Free energy of the spin-½ Heisenberg antiferromagnet on the square-centred square–octagon lattice with two types of bond at T = 5

The infinite square-centred square–octagon lattice has sites A to E in each cell (x,y). With a bare letter meaning cell 0, the bonds of type 1 are the translates of A–B, A–C, A–D, B–C, B–E, C–D, C–E and D–E; those of type 2 are the translates of A–E(0,−1) and B–D(−1,0). Each site has Pauli matrices σ = (X, Y, Z), and H is the sum of σᵢ·σⱼ over bonds of type 1 and 2 σᵢ·σⱼ over bonds of type 2. Bound f = −T ln tr e^(−H/T) per site.

Bounds are rounded outwards (lower ones down, upper ones up). Gaps and their scale Δ come from the printed numbers, and Δ is rounded up.

Cover the lattice with copies of a tile of N sites. The product of their Gibbs states gives Nf ≤ −T ln tr e^(−H_tile/T) + ⟨cut bonds⟩ (Gibbs–Bogoliubov). For a lower bound, put bonds related by H's symmetries in one class, and divide each coupling in the tile by the share of its class that the tiles keep. H is then the mean of that tiling's symmetric images, and as f is concave in H, Nf is at least the scaled tile's free energy.

The tile 1 = E(0,−1), 2 = A, 3 = C, 4 = D, 5 = B(1,0) has these levels.
total spin 1/2: the characteristic polynomial has the factor E³ + 15E² + 15E − 159, and the levels are −12.876, −7, −4.733, 1, 2.609
total spin 3/2: −5, −3, 3, 5
total spin 5/2: 7
With them unrounded, the trace is 2e^(2.58) + 2e^(7/5) + 4e^(1) + 2e^(0.95) + 4e^(3/5) + … ≈ 65.665, and the cut bonds average zero, so f ≤ −4.1845. Scaling 2–3, 3–4 by 2 and 2–4 by 4 makes the trace 2e^(3.342) + 2e^(2.73) + 4e^(2.554) + 2e^(1.34) + 4e^(0.49) + … ≈ 159.45, so f ≥ −5.0718.

These are the bounds from the tiles found to keep the most squared coupling, with times that leave out that search.
N | bonds kept | f ≥ | f ≤ | time
5 | 5 of 10 | −5.0718 | −4.1845 | 0.02 s
10 | 13 of 20 | −4.6745 | −4.2481 | 0.2 s

Now order the sites by y, then x, then letter. Give each a shield, a few earlier sites, and let h be its bonds to earlier sites. By strong subadditivity, f is at least the mean over sites of ⟨h⟩ − T[S(site and shield) − S(shield)]. Each term alone is at least −T ln λmax(R), where R is e^(−h/T) traced over the site.
A has the earlier neighbour E(0,−1), and R = 2.666. Its shield then grows by D(−1,0), E(1,−1), E(−1,0), E(2,−1), E(3,−1).
B has the earlier neighbours A, D(−1,0), and R has eigenvalues 2.189, 3.038 (×3). Its shield then grows by E(1,−1), E(−1,0), E(2,−1), E(−2,0).
C has the earlier neighbours B, A, and R has eigenvalues 2.000, 2.377 (×3). Its shield then grows by E(1,−1), E(−1,0), E(2,−1), E(−2,0).
D has the earlier neighbours C, A, and R has eigenvalues 2.000, 2.377 (×3). Its shield then grows by B, E(1,−1), E(2,−1), E(−1,0).
E has the earlier neighbours D, C, B, and R has eigenvalues 2.139 (×4), 2.725 (×4). Its shield then grows by E(−1,0), E(−2,0), E(1,−1).
So −ln(2.666 × 3.038 × 2.377 × 2.377 × 2.725) gives f ≥ −4.83. The Markov entropy decomposition instead minimizes that mean over density matrices that agree wherever their images under H's symmetries overlap, with shields grown to k sites. Its gap to the best tiling's f ≤ −4.2481 is given relative to Δ = 0.995, the most that the best lower bound lets f lie below −T ln 2.
k | unknown averages | f ≥ | gap/Δ | time
1 | 8 | −4.5397 | 29% | 0.3 s
2 | 9 | −4.5050 | 26% | 0.3 s
3 | 26 | −4.4742 | 23% | 0.2 s
4 | 99 | −4.4601 | 21% | 0.6 s
5 | 415 | −4.4600 | 21% | 3 s
6 | 1572 | −4.4600 | 21% | 18 s

These are some uncertified averages in the density matrices that attain those bounds, with a dash where none of them holds the sites.
average | k = 1 | k = 2 | k = 6
⟨XX⟩ on A, B | −0.253 | −0.220 | −0.182
⟨XX⟩ on A, C | −0.132 | −0.141 | −0.147
⟨XX⟩ on A, E(0,−1) | −0.491 | −0.492 | −0.483
⟨ZZ⟩ on A, D(−1,0) | 0.271 | 0.123 | 0.063
⟨ZZ⟩ on E(0,−1), D(−1,0) | – | −0.205 | −0.027
⟨ZZ⟩ on D, B | 0.333 | 0.333 | 0.080

For comparison, the high-temperature series −T ln 2 − (24/5)T⁻¹ − (12/5)T⁻² + (73/5)T⁻³ is no bound. It is set beside the bounds on f here.
T | k = 4 ≥ | tiles ≤ | series
20 | −14.109 | −14.056 | −14.107
10 | −7.429 | −7.325 | −7.421
5 | −4.461 | −4.248 | −4.405
5/2 | −3.528 | −3.113 | −3.102
5/4 | −3.449 | −2.819 | 1.233